Lower bounds from spin-reflection positivity for an open chain of 7 sites in the Hubbard model

The seven sites have one orbital each, and the six bonds are 1–2–…–7. The Hamiltonian is H = −t Σ hᵢⱼ + U Σ nᵢ↑nᵢ↓, where hᵢⱼ = Σσ (c†ᵢσ cⱼσ + h.c.) hops along a bond. Here t = 1 and U = 2, so energies are in units of t.

E(M) is the lowest energy of this finite lattice model with seven electrons and Sᶻ = M, that is, with total spin at least M. We certify these energies and the spin gap.

Bounds are rounded outwards (lower ones down, upper ones up), unless marked ≈. Differences and percentages come from the printed numbers, and errors marked < are rounded up.

Sites 1, 3, 5 and 7 form one sublattice, against three in the other, and we start from half the difference, M = 1/2. Exchange particles and holes for the down spins, with a sign on one sublattice. A state becomes a 35×35 matrix W, indexed by the occupations a of four up electrons and b of four down holes. H acts as L(W) = TW + WT + D∘W, where T is the spinless hopping, ∘ multiplies entries, and D(a, b) = 8 − 2a·b. The cross term is minus a Gram matrix.

Replacing a Hermitian W by |W| can't raise that term and changes no other, so some lowest state has W₀ ⪰ 0 (Lieb). If W ≻ 0 and L(W) ⪰ eW, then E(1/2) tr(W₀W) = tr(W₀L(W)) ≥ e tr(W₀W). This matrix form of Barta's bound needs only 35×35 factorizations for 1,225 amplitudes. The one-electron levels are ±1.848, ±1.414, ±0.765 and 0. W = 1 has L(W) = 2T, so the lowest four give e ≈ 2×(−4.027) = −8.054. The best determinant found gives −4.81980 and a converged Lanczos vector −5.26711. Errors below are measured from the latter, as shares of the correlation energy between the two, 0.44731.

The matrix exp(−βT) is a projected spin-density-wave state, and multiplying its entries by exp(−gD), a Gutzwiller factor, keeps it positive. With tr W² = 1 and δ = 10⁻⁷ added to the diagonal, the largest e and the Rayleigh quotient bracket E(1/2) (a dash is below −100):

β | g = 0 | g = 0.05 | g = 0.1 | g = 0.2 | g = 0.3
0.3 | [−6.4, −3.2] | [−6.5, −3.0] | [−6.7, −2.8] | [−6.8, −2.3] | [−7.0, −2.0]
0.5 | [−5.82, −4.28] | [−5.94, −4.1] | [−6.06, −3.9] | [−6.3, −3.5] | [−6.6, −3.0]
0.7 | [−9.8, −4.75] | [−5.66, −4.69] | [−5.72, −4.58] | [−5.96, −4.2] | [−6.20, −3.8]
1.5 | [–, −4.89] | [−29, −5.05] | [−12.3, −5.15] | [−5.47, −5.16] | [−5.68, −4.95]
3 | [–, −4.73] | [−47, −4.94] | [−20, −5.10] | [−11.8, −5.223] | [−9.9, −5.11]
10 | [–, −4.67] | [–, −4.89] | [−57, −5.05] | [−29, −5.190] | [−19, −5.10]

The best lower bound here, at β = 1.5 and g = 0.2, errs by 45%, and the best upper bound, at β = 3 and g = 0.2, by 9.9%. The latter state's own lower bound is worse than that of W = 1. Lanczos vectors grown from W = 1 needn't be positive, so δ is tuned for their lower bounds.

steps | least eigenvalue of W | δ | E(1/2) ≥ | error | E(1/2) ≤ | error
4 | −0.03 | 0.1 | −5.76 | 110% | −4.755 | 114%
8 | −0.003 | 0.1 | −5.61 | 77% | −5.248 | 4.3%
12 | −4×10⁻⁴ | 0.003 | −5.359 | 21% | −5.26685 | 0.058%
16 | 10⁻⁴ | 3×10⁻⁴ | −5.2730 | 1.3% | −5.26711 | <0.003%

After 46 Lanczos steps, W's eigenvalues begin 0.933, 0.209, 0.181, 0.138 and 0.116. With δ = 10⁻⁷ it proves −5.26712 ≤ E(1/2) ≤ −5.26711, in <0.01 s. Other sectors go the same way.

M | size of W | free electrons | E(M) ≥ | E(M) ≤ | E(M) − E(M − 1)
1/2 | 35 | −8.054 | −5.2672 | −5.2671 | –
3/2 | 21 | −6.524 | −4.2319 | −4.2318 | [1.0352, 1.0354]
5/2 | 7 | −3.696 | −2.3507 | −2.3506 | [1.8811, 1.8813]
7/2 | 1 | 0.000 | 0.0000 | 0.0000 | [2.3506, 2.3507]

So the ground state is a doublet, and the lowest state of higher spin is 1.0352 to 1.0354 above it, against 1.530 for free electrons.